Quenched free energy of a disordered monomer–dimer gas on a ladder

Dimers cover bonds of an infinite two-leg ladder without sharing sites. A step adds a rung, with weight u for a dimer on it, and x for each dimer from it to the next rung. Steps are independently of type A with x = 3 or B with x = 1, equally likely, and u = 1 throughout. Bound γ = lim ⟨ln Z⟩/N = −βf per step.

Bounds are rounded outwards (lower ones down, upper ones up), as are the least and greatest ratios below. Gaps come from the printed numbers.

The state is the number of dimers that reach forward, 0, 1 or 2. From the old state (row) to the new (column), the transfer matrices are A = [2 6 9; 1 3 0; 1 0 0] and B = [2 2 1; 1 1 0; 1 0 0].

By Jensen, averaging Z itself bounds γ from above: (1/2)A + (1/2)B = [2 4 5; 1 2 0; 1 0 0] has the characteristic polynomial λ³ − 4λ² − 5λ + 10 and top eigenvalue 4.6139, so γ ≤ 1.5291. Multiplying each type's matrix by some c > 0 only adds ⟨ln c⟩ to γ, but can improve this annealed bound (Morita). Annealing shifts the types' frequencies to 0.632 and 0.368, and c = (4, 7) counters that. It gives [22 38 43; 11 19 0; 11 0 0]/2, with eigenvalue 23.4978, and subtracting (1/2) ln 4 + (1/2) ln 7 leaves γ ≤ 1.4909. Such weights on runs of 2, 3 and 4 steps give 1.48989, 1.489781 and 1.4897681. From below, ln Z is convex in the entries' logarithms, so each entry may be replaced by its geometric mean: [2 3.464 3; 1 1.732 0; 1 0 0] has eigenvalue 4.1531, and γ ≥ 1.4238.

End the product of matrices with the column e = (4, 2, 1), which doesn't change γ. A step M after the k steps W multiplies Z by a weighted mean of the ratios of WMe's components to We's, whatever came earlier. So the mean logarithms of the least and greatest ratio bound γ.
k = 0: Ae = (29, 10, 4): 4 to 29/4; Be = (13, 6, 4): 3 to 4. So (1/2) ln 4 + (1/2) ln 3 ≤ γ ≤ (1/2) ln(29/4) + (1/2) ln 4, or 1.242 ≤ γ ≤ 1.684.
k = 1: AAe = (154, 59, 29): 154/29 to 29/4; ABe = (98, 31, 13): 31/10 to 98/29; BAe = (82, 39, 29): 82/13 to 29/4; BBe = (42, 19, 13): 19/6 to 13/4. So (1/4) ln(154/29) + (1/4) ln(31/10) + (1/4) ln(82/13) + (1/4) ln(19/6) ≤ γ ≤ (1/2) ln(29/4) + (1/4) ln(98/29) + (1/4) ln(13/4), or 1.448 ≤ γ ≤ 1.590.
k = 2: AAAe = (923, 331, 154): 154/29 to 923/154; AABe = (499, 191, 98): 191/59 to 98/29; ABAe = (659, 199, 82): 82/13 to 659/98; ABBe = (315, 99, 42): 99/31 to 42/13; BAAe = (455, 213, 154): 154/29 to 455/82; BABe = (271, 129, 98): 271/82 to 98/29; BBAe = (271, 121, 82): 82/13 to 271/42; BBBe = (135, 61, 42): 61/19 to 42/13. So 1.465 ≤ γ ≤ 1.507.
k = 3: AAAAe = (5218, 1916, 923): 5.653 to 923/154; AAABe = (3026, 1072, 499): 3.238 to 3.279; AABAe = (3250, 1256, 659): 6.513 to 659/98; AABBe = (1602, 612, 315): 612/191 to 45/14; ABAAe = (3574, 1094, 455): 5.423 to 455/82; ABABe = (2198, 658, 271): 271/82 to 3.336; ABBAe = (2006, 634, 271): 6.368 to 271/42; ABBBe = (1014, 318, 135): 106/33 to 338/105; BAAAe = (2662, 1254, 923): 5.850 to 923/154; BAABe = (1478, 690, 499): 230/71 to 3.249; BABAe = (1798, 858, 659): 6.634 to 659/98; BABBe = (870, 414, 315): 138/43 to 45/14; BBAAe = (1490, 668, 455): 5.498 to 455/82; BBABe = (898, 400, 271): 271/82 to 898/271; BBBAe = (866, 392, 271): 866/135 to 271/42; BBBBe = (434, 196, 135): 196/61 to 434/135. The unrounded ratios give 1.486 ≤ γ ≤ 1.500.

Gaps are relative to the plain annealed bound's excess over the last row's midpoint, 0.0393.
k | sequences | γ ≥ | γ ≤ | gap | time
3 | 16 | 1.486 | 1.500 | 36% | <0.01 s
4 | 32 | 1.4870 | 1.4914 | 11% | <0.01 s
5 | 64 | 1.4893 | 1.4908 | 3.8% | <0.01 s
6 | 128 | 1.48947 | 1.48993 | 1.2% | <0.01 s
7 | 256 | 1.48972 | 1.48987 | 0.38% | <0.01 s
8 | 512 | 1.489735 | 1.489783 | 0.12% | <0.01 s
10 | 2,048 | 1.4897630 | 1.4897680 | 0.013% | 0.01 s
12 | 8,192 | 1.48976594 | 1.48976647 | 0.0013% | 0.04 s

The periodic chain AB = [19 10 2; 5 5 1; 2 2 1] grows at 1.5505 per step, above γ. Long pure stretches, with eigenvalues 5.7486 and 3.2143, give 1.4583, below γ.